Weighted clusters for the spin-1/2 Heisenberg model in a field on a bond-depleted body-centred cubic lattice, J = (1, 0.2, 0.3), h = 1.5

Spins 1/2 sit on an infinite body-centred cubic lattice with 1/4 of its bonds removed. Its 3D cell has four sites (A1 to A4), and A4(−1,−1,0) is A4 shifted by (−1,−1,0) cells. Each cell's twelve bonds form three symmetry classes:
class 1, J₁ = 1: A1–A4, A1–A4(−1,−1,0), A2–A3, A2–A3(−1,−1,0) (making chains)
class 2, J₂ = 0.2: A1–A2, A1–A2(−1,−1,0), A3–A4(0,0,−1), A3–A4(1,1,−1) (making chains)
class 3, J₃ = 0.3: A1–A1(1,0,0), A2–A2(1,0,0), A3–A3(0,1,0), A4–A4(0,1,0) (making chains)
H = Σ J Sᵢ·Sⱼ − h Σ Sᶻᵢ counts each bond once, with h = 1.5 and ħ = 1. Bound the ground-state energy per site, e.

Bounds are rounded outwards (lower ones down, upper ones up), and a tiny safety margin can shift even round values. Unless stated otherwise, gaps and percentages come from the printed numbers.

Let c₁, c₂, c₃ be the means of ⟨S·S⟩ over each class and m that of ⟨Sᶻ⟩ over the sites. Then e = c₁ + 0.2 c₂ + 0.3 c₃ − 1.5 m. Let each bond take the field 0.5 |J| from each end. One bond splits by its total Sᶻ, with levels −0.75, 0.25, −0.25, 0.75 in class 1; −0.15, 0.05, −0.05, 0.15 in class 2; −0.225, 0.075, −0.075, 0.225 in class 3. Term by term, e ≥ −0.75 − 0.15 − 0.225 = −1.1250.

Any state bounds e from above. These repeat a unit along the given cell vectors, perhaps with commuting or disjoint gates on top, so that interval arithmetic can evaluate them on the infinite lattice.
optimized unit | repeated by | e ≤
eight unentangled spins | (1,1,0) (1,−1,0) (0,0,1) | −0.5625 + 10⁻⁶
eight spins with 24 commuting gates exp(−iθSᶻSᶻ), one a bond, in local axes | (1,1,0) (1,−1,0) (0,0,1) | −0.6246
two 12-site clusters | (2,0,0) (1,3,0) (0,0,1) | −0.6189
one 16-site cluster joined by four 4-site gates | (2,0,0) (0,2,0) (0,0,1) | −0.6309

For Anderson's cluster bound, spread one cell's total couplings, 4 for c₁, 0.8 for c₂, 1.2 for c₃ and −6 for m, over the matching terms in a cluster, to make an operator W. Averaged over its symmetry copies, ⟨W⟩ = 4e in the ground state, so e ≥ λ/4 for its lowest eigenvalue λ. The weights can be tuned, and other terms added with weights that cancel over equivalent places, since neither changes that average. These are five of 38 clusters tried with tuned weights, each the best trade-off of bound and simplicity in its size range, except IV, picked as a weaker contrast:
I, a class-1 bond with six of its ten neighbours: A1, A4, A1(1,1,0), A4(−1,−1,0), A2, A3(−1,−1,1), A1(1,0,0), A4(0,−1,0)
II, a class-1 bond with eight of its ten neighbours: A1, A4, A1(1,1,0), A4(−1,−1,0), A2, A3(−1,−1,1), A1(1,0,0), A4(0,−1,0), A1(−1,0,0), A4(0,1,0)
III, a class-1 bond with its ten neighbours: A1, A4, A1(1,1,0), A4(−1,−1,0), A2, A3(−1,−1,1), A1(1,0,0), A4(0,−1,0), A1(−1,0,0), A4(0,1,0), A3(0,0,1), A2(−1,−1,0)
IV, a hexagon with six of its 20 neighbours: A1, A4, A4(0,1,0), A1(0,1,0), A4(−1,0,0), A1(−1,0,0), A1(1,1,0), A4(−1,−1,0), A2(−1,0,0), A3(−1,0,1), A2, A3(−1,−1,1)
V, a class-1 bond with its ten neighbours and two further sites: A1, A4, A1(1,1,0), A4(−1,−1,0), A2, A3(−1,−1,1), A1(1,0,0), A4(0,−1,0), A1(−1,0,0), A4(0,1,0), A3(0,0,1), A2(−1,−1,0), A1(−1,−1,0), A4(1,1,0)

The table has certified lower bounds on e, with the number of free weights in brackets. The gap is from a row's best bound to the best trial state's energy, relative to that energy's magnitude, 0.6309.
cluster | sites | bonds by class | equal weights | tuned weights | added pair terms | added three-site terms | gap | seconds
I | 8 | 4+4+2 | −0.8394 | −0.6936 (6) | −0.6879 (12) | −0.6872 (22) | 8.9% | 1
II | 10 | 4+4+4 | −0.9130 | −0.6828 (8) | −0.6748 (24) | −0.6728 (68) | 6.6% | 9
III | 12 | 4+6+4 | −0.9863 | −0.6770 (10) | −0.6655 (40) | −0.6631 (161)* | 5.1% | 56
IV | 12 | 6+8+6 | −0.8054 | −0.6839 (5) | −0.6734 (13) | −0.6730 (31) | 6.7% | 6
V | 14 | 6+8+4 | −0.8919 | −0.6676 (13) | −0.6597 (61) | not run | 4.6% | 64
A * marks a search that stopped early. On V, tuned weights close 86% of the gap from −0.8919 and added pair terms 3.0%.

Number the sites of V from 1 to 14. Each row's terms share its weight evenly.
for | terms | equal weight | mean in a ground state of that W | tuned weight
c₁ | 1–2 | 2/3 | −0.515 | 1.53
c₁ | 1–4, 2–3 | 4/3 | −0.286 | 1.9
c₁ | 3–14, 4–13 | 4/3 | −0.645 | 0.48
c₁ | 7–8 | 2/3 | −0.685 | 0.09
c₂ | 1–5, 2–6 | 0.2 | −0.052 | 0.39
c₂ | 1–12, 2–11 | 0.2 | −0.055 | 0.4
c₂ | 3–5, 4–6 | 0.2 | −0.054 | 0.04
c₂ | 11–14, 12–13 | 0.2 | −0.044 | −0.03
c₃ | 1–7, 2–8 | 0.6 | −0.206 | 0.63
c₃ | 1–9, 2–10 | 0.6 | −0.125 | 0.57
m | 1, 2 | −6/7 | −0.001 | −3.72
m | 3, 4 | −6/7 | 0.001 | −1.29
m | 5, 6 | −6/7 | 0.490 | −0.14
m | 7, 8 | −6/7 | 0.013 | −0.32
m | 9, 10 | −6/7 | 0.468 | −0.19
m | 11, 12 | −6/7 | 0.488 | −0.11
m | 13, 14 | −6/7 | 0.041 | −0.23
Equal weights let m be −0.001 on site 1 but 0.490 on the equivalent site 5. Tuning gives these two terms the weights −1.9 and −0.070, and both means become 0.176 in a mixture of the tuned W's lowest states. For total Sᶻ = 0, 1, 2, 3, 4, W's lowest levels are −2.6222, −2.6545, −2.6706, −2.6701, −2.6486, and no other sector goes below the least of them. With these rounded weights, interval Cholesky factorization proves W ≥ −2.6707, so e ≥ −0.6677. The table's −0.6676 comes from a separate certificate, with the weights tuned to seven decimals.

That optimum still tells apart operators that the lattice makes equivalent. Added terms equalize the sets (a), (b) and (c) in turn, each the best of up to four tried, using six of the 48 further free weights.
set | added terms | mean just before its turn | weight
(a) | SˣSˣ + SʸSʸ on 1–11, 2–12 | 0.171 | −0.23
(a) | SˣSˣ + SʸSʸ on 3–6, 4–5 | 0.194 | 0.09
(a) | SˣSˣ + SʸSʸ on 5–14, 6–13 | 0.223 | 0.14
(b) | SˣSˣ + SʸSʸ on 1–14, 2–13 | −0.163 | 0.22
(b) | SˣSˣ + SʸSʸ on 3–4 | −0.167 | −0.03
(b) | SˣSˣ + SʸSʸ on 9–10 | −0.233 | −0.19
(c) | SˣSˣ + SʸSʸ on 1–10, 2–9 | 0.171 | −0.26
(c) | SˣSˣ + SʸSʸ on 3–8, 4–7 | 0.195 | 0.14
(c) | SˣSˣ + SʸSʸ on 7–14, 8–13 | 0.211 | 0.12
The 17 earlier weights are now 1.59, 1.96, 0.4, 0.05, 0.43, 0.32, 0.08, −0.03, 0.66, 0.54, −3.89, −1.26, −0.14, −0.25, −0.16, −0.12, −0.18. With this rounding, W ≥ −2.6558, so e ≥ −0.6640, a gain of 0.0037. With unrounded weights, the three steps bring 36%, 35% and 29% of the gain. The table's −0.6597 comes from a separate certificate, with all 61 free weights tuned to seven decimals.

The best lower bound is the table's entry for V with added pair terms, whose certificate isn't printed. So −0.6597 ≤ e ≤ −0.6309, which is 0.0684 to 0.0972 below the unentangled state's −0.5625. Diagonalizing 16 sites with periods (2,2,0) (1,−1,0) (0,0,1) gives an uncertified −0.6531.
uncertified mean | optimum of cluster V | best trial state | difference × coefficient in e
c₁ | −0.3030 | −0.2797 | 0.0233
c₂ | −0.1666 | −0.1260 | 0.0081
c₃ | −0.1823 | −0.1330 | 0.0148
m | 0.1791 | 0.1908 | −0.0176
The last column adds up to 0.0286, which differs from cluster V's gap of 0.0288 owing to rounding.

Retuning cluster III, without added terms, at other values of h gives these bounds, beside its uncertified means:
h | e ≥ | c₁ | c₂ | c₃ | m
0 | −0.5619 | −0.46 | −0.20 | −0.22 | 0.00
0.5 | −0.5714 | −0.44 | −0.20 | −0.22 | 0.04
1 | −0.6080 | −0.40 | −0.19 | −0.21 | 0.10
2 | −0.7821 | −0.22 | −0.12 | −0.13 | 0.25
2.5 | −0.9291 | −0.07 | −0.04 | −0.05 | 0.33
3.5 | −1.3751 | 0.25 | 0.25 | 0.25 | 0.50
Used as a trial state at another h, the original ground state has energy e + (−m)(h − 1.5), which can't be below that row's bound. Since e ≤ −0.6309, h = 2.5 gives m ≤ (−0.9291 + 0.6309)/(−1) ≤ 0.299 and h = 0.5 gives m ≥ (−0.5714 + 0.6309)/1 ≥ 0.059.